Ground-state phase diagram of the 3-state Potts model on the square-octagon lattice

The infinite square-octagon lattice consists of the integer points (x, y) with exactly one coordinate divisible by 3, with metric R² = x² + y². Each site has one of 3 colours s, and H = Σ J δ(sᵢ, sⱼ), counting each pair once, with couplings labelled by symmetry class.

class | R² | example | pairs per site
1 | 1 | (1,0) to (2,0) | 1/2
2 | 2 | (1,0) to (0,1) | 1
3 | 4 | (−1,0) to (1,0) | 1/2

Bound the ground-state energy per site, E₀, for all real J₁, J₂ and J₃.

With spatial averages P = ⟨δ(sᵢ, sⱼ)⟩, the energy per site is E = (1/2)J₁P₁ + J₂P₂ + (1/2)J₃P₃. An inequality that holds in every state of a small cluster can be averaged over all the cluster's symmetry images. That makes it a linear constraint on these moments in any configuration, periodic or not. Below, a, b, c, … are the values on a cluster's sites, in order, and brackets give the classes of their pairs.

On the right triangle a (−1,0), b (1,0), c (0,1) [ac, bc in class 2; ab in 3], weights 1, 1, −1 give ⟨Σ N²⟩ = 3 − 4P₂ + 2P₃ ≥ 1, or L₁ = 1 − 2P₂ + P₃ ≥ 0. Here N is the total weight of the sites of one colour, and 3 integers with a given sum have the least Σ N² when as equal as possible.
On the square a (0,−1), b (−1,0), c (1,0), d (0,1) [ab, ac, bd, cd in 2; ad, bc in 3], unit weights give ⟨Σ N²⟩ = 4 + 8P₂ + 4P₃ ≥ 4+1+1, or L₂ = −1 + 4P₂ + 2P₃ ≥ 0.

These, with the obvious P₁ ≥ 0, 1 − P₁ ≥ 0, P₂ ≥ 0, P₃ ≥ 0 and 1 − P₃ ≥ 0, enclose a polytope with 10 vertices. As E is linear, its least value at a vertex bounds E₀ from below.

vertex | k with Lₖ = 0 | P₁ | P₂ | P₃ | E
I | 1 | 1 | 1 | 1 | (J₁ + 2J₂ + J₃)/2
II | – | 1 | 0 | 1 | (J₁ + J₃)/2
III | 1 | 0 | 1/2 | 0 | J₂/2
IV | 2 | 0 | 1/4 | 0 | J₂/4
V | 1 | 1 | 1/2 | 0 | (J₁ + J₂)/2
VI | 2 | 1 | 1/4 | 0 | (2J₁ + J₂)/4
VII | 2 | 1 | 0 | 1/2 | (2J₁ + J₃)/4
VIII | 1 | 0 | 1 | 1 | (2J₂ + J₃)/2
IX | – | 0 | 0 | 1 | J₃/2
X | 2 | 0 | 0 | 1/2 | J₃/4

Periodic structures realize these:
I: colour 1 everywhere.
II: colour 1 where x ≡ 0 mod 3; otherwise colour 2 (4-site cell).
III: colour 1 where x − y ≡ 2 mod 3; otherwise colour 2 (4-site cell).
IV: colour 1 at (0,2); colour 2 at (1,0); otherwise colour 3, with periods (3,0), (0,3) (4-site cell).
V: colour 1 where x − y ≡ 1, 2 mod 6; otherwise colour 2 (8-site cell).
VI: colour 1 at (0,1), (0,2); colour 2 at (1,0), (2,0); otherwise colour 3, with periods (3,3), (3,−3) (8-site cell).
VII: colour 1 where 3x + y ≡ 1, 2 mod 6; colour 2 for 4, 5; otherwise colour 3 (8-site cell).
VIII: colour 1 where x + y ≡ 0 mod 2; otherwise colour 2 (8-site cell).
IX: colour 1 where 3x + y ≡ 0 mod 6; colour 2 for 1, 5; otherwise colour 3 (8-site cell).
X: colour 1 where 3x + y ≡ 2, 5 mod 6; colour 2 for 0, 1; otherwise colour 3 (8-site cell).

As all 10 are realized, the bound is always exact. A realized vertex is a ground state wherever no adjacent vertex (in brackets) is lower, for example:
IV: J₂ ≥ 0 (III), J₁ ≥ 0 (VI), J₃ ≥ J₂ (X).
V: J₂ + J₃ ≥ 0 (I), J₁ ≤ 0 (III), J₂ ≤ 0 (VI).
VI: J₁ ≤ 0 (IV), J₂ ≥ 0 (V), J₃ ≥ J₂ (VII).
VII: J₃ ≥ 0 (II), J₂ ≥ J₃ (VI), J₁ ≤ 0 (X).
VIII: J₁ ≥ 0 (I), J₂ + J₃ ≤ 0 (III), J₂ ≤ 0 (IX).
IX: J₁ ≥ 0 (II), J₂ ≥ 0 (VIII), J₃ ≤ 0 (X).
X: J₂ ≥ J₃ (IV), J₁ ≥ 0 (VII), J₃ ≥ 0 (IX).

The last table starts from the box in which each moment has its own range, and admits the Lₖ by cluster size. It counts the region's vertices and those that a structure realizes. The searches whose results were kept took 0.1 s.

inequalities | vertices | realized | relative volume
none | 8 | 4 | 1.45
up to 3 sites | 8 | 6 | 1.09
up to 4 sites | 10 | 10 | 1.00